11 repelling beads joined by 10 springs into a tree

Classical beads a to k move in a plane. Each of the springs ab, bc, bj, bk, cd, de, dg, dh, di, ef has the energy r²/2, and each of the 55 pairs of beads adds −ln r, r being their distance. Springs can cross. Enclose the lowest energy E₀.

Bounds are rounded outwards (lower ones down, upper ones up), the best c down, and energies in other dimensions up. Unless stated otherwise, gaps come from the printed bounds.

For any w > 0, −ln r ≥ m(w) − wr²/2 with m = (1 + ln w)/2, and equality at w = 1/r². Giving each pair a weight w leaves Σ m(w) plus a quadratic form in the positions, with the matrix Ω = L − L(w), where L is the springs' graph Laplacian and L(w) that of the weights. So Ω ⪰ 0 proves E₀ ≥ Σ m(w).

Equal weights. The degrees are 1, 4, 2, 5, 2, 1, 1, 1, 1, 1, 1, and det(λ − L) = λ(λ − 1)⁴(λ⁶ − 16λ⁵ + 92λ⁴ − 232λ³ + 255λ² − 102λ + 11). Its lowest nonzero root, 0.1689, must cover the eigenvalue 11w of L(w), so w = 0.01535 (rounded down) and E₀ ≥ −87.36.

Paths. There are 10, 18, 11, 13, 3 pairs at graph distances D = 1, 2, 3, 4, 5. Try w = c/D². By Cauchy–Schwarz a pair's r² is at most D times the sum of r² along a shortest path, so it loads each spring there by c/D, shared equally among such paths. The loads, divided by c, are
cd: 1 + 5/2 + 8/3 + 13/4 + 3/5 = 10.0167
bc: 1 + 4/2 + 7/3 + 13/4 + 3/5 = 9.1833
de: 1 + 5/2 + 5/3 + 4/4 + 3/5 = 6.7667
dg dh di: 1 + 4/2 + 2/3 + 3/4 = 4.4167
ab bj bk: 1 + 3/2 + 1/3 + 4/4 + 1/5 = 4.0333
ef: 1 + 1/2 + 4/3 + 1/4 + 3/5 = 3.6833
Loads up to 1 keep Ω ⪰ 0, so c ≈ 0.09983. The unrounded c gives m ≈ −0.6521, −1.3453, −1.7507, −2.0384, −2.2616 and E₀ ≥ −83.28. Testing Ω directly allows c = 0.1491, for −72.25.

Free weights. E is convex in the Gram matrix of the beads, so its minimum in 10 dimensions is easy to find, and its unrounded distances give the best w, here rounded down.
pairs | D | r | w | m | r in 2D
ab bj bk | 1 | 1.774 | 0.317 | −0.0744 | 1.67–1.94
bc | 1 | 3.424 | 0.0852 | −0.7314 | 3.45
cd | 1 | 3.701 | 0.0729 | −0.8093 | 3.74
de | 1 | 2.883 | 0.12 | −0.5601 | 2.95
dg dh di | 1 | 1.694 | 0.348 | −0.0278 | 1.54–1.72
ef | 1 | 1.790 | 0.312 | −0.0824 | 1.80
ac cj ck | 2 | 4.795 | 0.0434 | −1.0686 | 4.49–5.39
aj ak jk | 2 | 2.288 | 0.191 | −0.3277 | 1.86–2.93
bd | 2 | 7.126 | 0.0196 | −1.4661 | 7.19
ce | 2 | 6.452 | 0.024 | −1.3649 | 6.62
cg ch ci | 2 | 4.429 | 0.0509 | −0.9889 | 3.73–5.19
df | 2 | 4.673 | 0.0457 | −1.0428 | 4.76
eg eh ei | 2 | 3.174 | 0.0992 | −0.6553 | 2.48–3.99
gh gi hi | 2 | 2.727 | 0.134 | −0.5050 | 1.73–3.10
ad dj dk | 3 | 8.415 | 0.0141 | −1.6308 | 8.12–9.13
be | 3 | 9.844 | 0.0103 | −1.7878 | 10.04
bg bh bi | 3 | 7.713 | 0.0168 | −1.5432 | 7.01–8.59
cf | 3 | 8.214 | 0.0148 | −1.6066 | 8.40
fg fh fi | 3 | 4.779 | 0.0437 | −1.0652 | 4.07–5.71
ae ej ek | 4 | 11.102 | 0.00811 | −1.9073 | 10.82–11.98
ag ah ai gj gk hj hk ij ik | 4 | 8.972 | 0.0124 | −1.6950 | 7.64–10.51
bf | 4 | 11.583 | 0.00745 | −1.9498 | 11.82
af fj fk | 5 | 12.824 | 0.00608 | −2.0514 | 12.53–13.74
Ω has the diagonal 0.192, 2.876, 1.52, 3.656, 1.212, 0.471, 0.136, 0.136, 0.136, 0.192, 0.192, and exact elimination finds only the positive pivots 0.192, 0.448, 0.219, 0.632, 0.680, 0.0006, 0.002, 0.001, 0.0004, 0.0006. So E₀ ≥ −62.20. Weights of 14 digits (0.01 s) give −62.16, and with the best of 150 descents in 2D,
−62.16 ≤ E₀ ≤ −61.39.

Relative to the spring energy, which the virial theorem fixes at 27.5, the gap is 94% with equal weights, 80% with paths, 39% with the best c and 2.8% with free weights. The relaxed optimum spans 6 dimensions (numerically), with Σx² = 230, 4.05, 3.72, 3.72, 2.62, 2.62 along its principal axes. The trial has Σx² = 238, 12.3. Of the gap, from unrounded values, 0.1% is the quadratic form Ω, and the tangents lose 99.9%, led by the rows of gh (23.6%), aj (19.7%) and eg (16.5%). The best energies found in 1D (−57.83) and in 3D (−62.13) obey the same bound.